A spin-8 Bose gas with collision energies 7, 7, 0, 5, 4, 5, 8, 1, 5: bounds for all particle numbers

N bosons of spin f = 8 share one spatial mode, so each has 17 states. With n_F the number of pairs of total spin F = 0, 2, 4, 6, 8, 10, 12, 14, 16,
H = 7 n₀ + 7 n₂ + 5 n₆ + 4 n₈ + 5 n₁₀ + 8 n₁₂ + n₁₄ + 5 n₁₆.
Bound the ground-state energy E_N for every N, and the energy per pair e = lim 2E_N/N².

Bounds are rounded outwards (lower ones down, upper ones up), and the certificate's constant and x_F terms down. Gaps and percentages come from the printed numbers, and pair fractions are rounded to sum to 1.

The energy per pair is linear in the fractions x_F of pairs with each F, and any condensate bounds it from above. In one Zeeman state the x_F are squared Clebsch–Gordan coefficients, and the energies are about 5 for |8⟩, 3.065 for |7⟩, 5.042 for |6⟩, 4.763 for |5⟩, 4.522 for |4⟩, 4.631 for |3⟩, 3.910 for |2⟩, 4.466 for |1⟩ and 4.556 for |0⟩. The lowest has x = (0, 0, 0, 0, 0, 0, 0, 15/31, 16/31). Among all superpositions of two Zeeman states, the following have the two lowest interior minima. The state √p |7⟩ + √(1 − p) |2⟩ has at most (95/31) p² + 3.9096 (1 − p)² + 6.1074 p(1 − p), which is at most 3.065 at p = 0.987. The state √p |5⟩ + √(1 − p) |−2⟩ has at most 4.7630 p² + 3.9096 (1 − p)² + 4.9401 p(1 − p), which is at most 3.355 at p = 0.386. Varying all 17 amplitudes gives e ≤ 3.041, with x ≈ (0, 0.001, 0.069, 0.003, 0.034, 0.234, 0.012, 0.405, 0.242).

For k = 1, …, 16, the rank-k multipole's square, N + 2 Σ R_k(F) n_F with the 6j symbol R_k(F) = 17{8 8 F; 8 8 k}, isn't negative. So G_k = Σ R_k(F) x_F ≥ −1/(N − 1), which tends to 0. Minimizing over the x_F under such conditions bounds e from below. Start from e ≥ 0 at x₄ = 1, and each time impose the violated one that gains most. Only the closest runners-up are named, and bounds come from the unrounded minima.
1. G₃ = (−1596 x₀ − 1211 x₂ − 469 x₄ + 301 x₆ + 714 x₈ + 505 x₁₀ − 231 x₁₂ − 735 x₁₄ + 784 x₁₆)/1596 is −0.294 there. Imposing G₃ ≥ 0 gives e ≥ 1.585, at x₄ = 102/169 and x₈ = 67/169. In its place, G₁₄ (which was −0.29) would give 0.999, G₁₁ (which was −0.37) would give 0.944 and G₁₃ (which was −0.095) would give 0.846.
2. G₁₁ = (−78660 x₀ + 38985 x₂ − 29325 x₄ + 25845 x₆ − 25074 x₈ + 19861 x₁₀ + 17561 x₁₂ + 1721 x₁₄ + 16 x₁₆)/78660 is −0.351 there. Imposing G₁₁ ≥ 0 gives e ≥ 2.707, at x₄ ≈ 0.357, x₁₀ ≈ 0.516 and x₁₄ ≈ 0.127. In its place, G₈ (which was −0.25) would give 2.413, G₁ (which was −0.72) would give 2.122 and G₁₄ (which was −0.058) would give 1.850.
3. G₉ = (−17480 x₀ + 5175 x₂ + 690 x₄ − 3915 x₆ + 5084 x₈ − 5309 x₁₀ + 5110 x₁₂ + 2761 x₁₄ + 64 x₁₆)/17480 is −0.123 there. Imposing G₉ ≥ 0 gives e ≥ 2.815, at x₄ ≈ 0.159, x₁₀ ≈ 0.205, x₁₄ ≈ 0.347 and x₁₆ ≈ 0.289. In its place, G₆ (which was −0.15) would give 2.786.
4. G₁₄ ≈ x₀ − 0.182 x₂ − 0.2851 x₄ + 0.3483 x₆ + 0.2886 x₈ + 0.0667 x₁₀ + 0.0055 x₁₂ + 0.0001 x₁₄ + 5×10⁻⁷ x₁₆ is −0.032 there. Imposing G₁₄ ≥ 0 gives e ≥ 2.835, at x₄ ≈ 0.1406, x₈ ≈ 0.0757, x₁₀ ≈ 0.2729, x₁₄ ≈ 0.3465 and x₁₆ ≈ 0.1643.
5. G₄ = (8892 x₀ + 5421 x₂ − 217 x₄ − 3759 x₆ − 2466 x₈ + 1885 x₁₀ + 3081 x₁₂ − 2535 x₁₄ + 2704 x₁₆)/8892 is −0.0154 there. Imposing G₄ ≥ 0 gives e ≥ 2.886, at x₀ ≈ 0.004, x₄ ≈ 0.128, x₈ ≈ 0.056, x₁₀ ≈ 0.244, x₁₄ ≈ 0.357 and x₁₆ ≈ 0.211. In its place, G₅ (which was −0.0042) would give 2.835.
All 16 now hold. As Σ x_F = 1,
7 x₀ + 7 x₂ + 5 x₆ + 4 x₈ + 5 x₁₀ + 8 x₁₂ + x₁₄ + 5 x₁₆ ≥ 2.8856 + 2.25 G₃ + 1.81 G₁₁ + 0.341 G₉ + 5.2 G₁₄ + 3.31 G₄ + 0.0054 x₀ + 3.7521 x₂ + 0.7598 x₆ + 3.7607 x₁₂,
so for every N, 2.8856 N(N − 1) − 12.911 N ≤ 2E_N ≤ 3.041 N(N − 1). This certificate is rounded. The unrounded one, which isn't printed, proves the stronger 2.886.

Unrounded, the best condensate has, for k ≤ 8, G₁ ≈ 0.27, G₂ ≈ 0.030, G₃ ≈ 7.2×10⁻⁵, G₄ ≈ 2.1×10⁻⁵, G₅ ≈ 0.016, G₆ ≈ 0.12, G₇ ≈ 0.26, G₈ ≈ 0.11. With its energy rounded up to 3.041, the excess of 0.1554 over 2.8856 comes from the certificate's terms (multiplier times value in the unrounded state), led by 1.81·0.0356 for G₁₁ (41%), 3.7607·0.0122 for x₁₂ (30%), 5.2·0.00694 for G₁₄ (23%) and 0.341·0.00928 for G₉ (2%).

Any q of the bosons have at least the q-particle ground energy, so that energy per pair also bounds e. It can be taken for the plain H, or after subtracting the best multiples of the G_k.
q | levels | e ≥, plain | e ≥, with G_k | gap | time
2 | 9 | 0.000 | 2.886 | 11% | 1 ms
3 | 41 | 1.384 | 2.889 | 11% | 0.3 s
4 | 177 | 1.982 | 2.895 | 11% | 1 s
Gaps are shares of 674/153 − 3.041, the gain over the mean pair energy. So 2.895 ≤ e ≤ 3.041, with the lower bound from the row q = 4, whose own certificate isn't printed. With the energy capped at that upper bound, the linear program proves that the optimal condensate has x₀ ≤ 0.017 and a spin per boson, √(72 G₁), of at most 6.99.

At finite N, the bounds on E_N are:
N | ≥ (same certificate) | ≥ (linear program at this N) | ≤ (diagonalization) | ≤ (condensate)
4 | −8.6 | 2.9 | 11.9 | 18.3
5 | −3.5 | 9.0 | 22.5 | 30.5
6 | 4.5 | 17.3 | 34.5 | 45.7
8 | 29.1 | 45.2 | 73.4 | 85.2